Rydberg blockade on a 20-site patch of the honeycomb lattice, at detuning Δ = 2

20 atoms sit on a triangular grid of spacing 1 (dots are empty):
   .   1   .   .   .   .
 .   .   2   .   .   .   .
   .   3   .   4   .   .
 .   .   5   6   .   7   8
   .   9   .  10  11   .
 .   .  12  13   .   .   .
  14  15   .  16  17   .
18   .  19  20   .   .   .
A radius of 1.9 blockades 53 pairs. No such pair may be doubly excited. In units of half the Rabi frequency, H = −Σ σˣᵢ − Δk on the allowed configurations, where k counts excited atoms and Δ = 2. Bound the lowest energy E₀.

Bounds, including those on Hψ/ψ, ⟨k⟩ and the cliques' levels, are rounded outwards (lower ones down, upper ones up). Widths come from the printed bounds.

Keeping the blockade only inside the cliques {1,2,3}, {4,5,6,10}, {7,8,11}, {9}, {12,14,15,19}, {13,16,17,20}, {18} enlarges the space, which can only lower the energy. Each clique is then a superatom whose drive grows as √size, with lowest level −(2 + √(4 + 4×4))/2 > −3.237, −(2 + √(4 + 4×3))/2 = −3 and −(2 + √(4 + 4×1))/2 > −2.415, so E₀ ≥ −3×3.237 − 2×3 − 2×2.415 = −20.541.

Off-diagonal elements are ≤ 0, so E₀ ≥ min Hψ/ψ for any ψ > 0 (Barta). The N(k) configurations with k excitations leave at most F(k) atoms free to be excited. Take ψ = 1.03ᵏ. Then Hψ/ψ (last column) is lowest for an excited set that leaves the most free:
k | N | such a set | its free atoms | F | −k/1.03 − 2k − 1.03F ≥
0 | 1 | {} | {1…20} | 20 | −20.6
1 | 20 | {1} | {4…20} | 17 | −20.49
2 | 137 | {1,8} | {4,5,6,9,10,12…20} | 14 | −20.37
3 | 410 | {1,8,18} | {4,5,6,9,10,12,13,16,17,19,20} | 11 | −20.25
4 | 558 | {8,17,18,19} | {1…6,9,10} | 8 | −20.13
5 | 323 | {1,8,17,18,19} | {4,5,6,9,10} | 5 | −20.01
6 | 63 | {1,8,9,17,18,19} | {4,10} | 2 | −19.89
7 | 3 | {1,4,8,9,17,18,19} | {} | 0 | −20.8
So this ψ gives E₀ ≥ −20.80. From above, ψ = 1.9ᵏ weights the rows by N×3.61ᵏ ≈ 1, 72.2, 1785, 19,289, 94,768, 198,033, 139,439, 23,970. The unrounded weights give ⟨k⟩ ≥ 5.101, so E₀ ≤ −(2 + 2/1.9)⟨k⟩ ≤ −15.57.

Now let ψ be any function of k. Barta gives E₀ ≥ −20.1 if every ratio r(k) = ψ(k+1)/ψ(k) has F(k)r(k) ≤ 20.1 − 2k − k/r(k−1). Rounding each down:
  r(0) = 20.1/20 → 1.005
  r(1) = (20.1 − 2 − 1/1.005)/17 → 1.006
  r(2) = (20.1 − 4 − 2/1.006)/14 → 1.007
  r(3) = (20.1 − 6 − 3/1.007)/11 → 1.01
  r(4) = (20.1 − 8 − 4/1.01)/8 → 1.017
  r(5) = (20.1 − 10 − 5/1.017)/5 → 1.036
  r(6) = (20.1 − 12 − 6/1.036)/2 → 1.154
and finally 20.1 − 14 − 7/1.154 ≈ 0.034 ≥ 0. This is a tridiagonal eigenproblem with squared off-diagonals (k+1)F(k) = 20, 34, 42, 44, 40, 30, 14. Rayleigh's upper bound replaces F(k) by its mean (k+1)N(k+1)/N(k), giving 20, 2²×137/20 ≈ 27.4, 3²×410/137 ≈ 26.9, 4²×558/410 ≈ 21.8, 5²×323/558 ≈ 14.5, 6²×63/323 ≈ 7.02, 7²×3/63 ≈ 2.33.

Barta's and Rayleigh's bounds, each optimized separately, with parameters counted after symmetry and widths relative to the 3.4487 that driving provably gains below −14:
  ψ(k), from the two tridiagonal eigenvalues (7 parameters): [−20.0934, −15.8231], 124%
  a factor per excited atom (20 parameters): [−19.0408, −17.4212], 47%
  × a function of k (26 parameters): [−18.3081, −17.4237], 26%
  × a factor per free atom (43 parameters, 1 s): [−17.6094, −17.4459], 4.7%
  × pair factors at distance 2 in the blockade graph (107 parameters, 5 s): [−17.5310, −17.4467], 2.4%
  eigenvector (all 1515 configurations): [−17.4488, −17.4487]

Eigenvectors also give E₀ ≥ −16.0447 at Δ = 1.75 and −18.9087 at 2.25. By concavity in Δ, the ground state's ⟨k⟩ lies between 4(17.4487 − 16.0447) = 5.616 and 4(18.9087 − 17.4487) = 5.84.